A two-dimensional exciton near a metal gate

At the distance d = 20 begins a metal, so v = 1/r − 1/√(r² + 1600). In excitonic units the relative motion in the continuum plane has H = −½∇² + V, with V = −v. Enclose E, the lowest level with angular momentum m = 1.

Bounds are rounded outwards (lower ones down, upper ones up), and coefficients so as to raise the parabola. Gaps and percentages come from the printed numbers.

On radial functions, with measure r dr, H = −½(d²/dr² + (1/r)d/dr) + 0.5/r² + V. Near 0, v ≈ 1/r − 0.025, and far out v ≈ 800/r³. Since V ≥ −1/r, the Coulomb level with no nodes, n = 3/2, gives E ≥ −1²/(2·1.5²) = −2/9. V is concave in r², so it lies below the parabola −0.3408 + 0.007247r² that touches at r = 4.1. Its frequency is ω = √0.014494, so E ≤ −0.3408 + 2ω ≤ −0.1.

The positive function ψ = r (r + 110)^(−6.38) exp(−0.612r) has
  Hψ/ψ = V − 0.187272 + 1.005/r − 3.99156/(r + 110) − 23.5422/(r + 110)².
Interval arithmetic shows that this exceeds −0.199 everywhere, so by Barta's theorem E does too.
Some values, each from the unrounded v:
r | r·v | V | parabola | Hψ/ψ
0.09 | 0.998 | −11.1 | −0.341 | −0.145
0.3 | 0.993 | −3.31 | −0.340 | −0.184
0.7 | 0.983 | −1.40 | −0.337 | −0.193
1 | 0.975 | −0.975 | −0.334 | −0.195
2 | 0.950 | −0.475 | −0.312 | −0.197
3 | 0.925 | −0.308 | −0.276 | −0.198
4 | 0.900 | −0.225 | −0.225 | −0.198
7 | 0.828 | −0.118 | 0.0143 | −0.198
10 | 0.757 | −0.0757 | 0.384 | −0.197

Temple's E ≥ ⟨H⟩ − variance/(ρ − ⟨H⟩) needs a floor ρ under all but one level of m = 1. Counting nodes in a staircase below V gives ρ = −0.058. The trial φ = r (1 − (1/150)r)exp(−0.66r) has Hφ = r (−833/3750 + 0.001452r)exp(−0.66r) + (V + 1/r)φ, so ⟨H⟩ ≈ 0.2223 − 0.4196 = −0.1973, the first term being kinetic, with variance 1.80e-8. Subtracting 1.80e-8/0.139 gives E ≥ −0.1974.

Lehmann's and Ritz's bounds from r (1 + (α − 2/3)r)exp(−αr), with a geometric sequence of α chosen afresh in each row. The moments (uncertified) are Ritz's, and the variance is that of the mixture with the highest Temple bound. Gaps are relative to the binding at the best upper bound.
functions | first α | ratio | ⟨r⟩ | ⟨v⟩ | variance | lower | upper | gap/binding | seconds, given the α
1 | 0.66 | – | 3.00 | 0.420 | 1.8e-8 | −0.19730923 | −0.19730909 | 7.1e-7 | 0.008

So −0.19730923 ≤ E ≤ −0.19730909. Relative to the binding energy, the earlier lower bounds fall short of the best upper one by 13% (Coulomb) and 0.86% (Barta).

Some low levels:
m, level | lower | upper
0, 1 | −1.97501 | −1.97500
1, 1 | −0.19731 | −0.19730
0, 2 | −0.19734 | −0.19733
2, 1 | −0.05550 | −0.05549
1, 2 | −0.05570 | −0.05569
0, 3 | −0.05576 | −0.05575
So 2p lies at least 0.00002 above 2s, with which 1/r makes it degenerate. The first two s levels' upper bounds give binding energies in the ratio 10, against 9 for 1/r.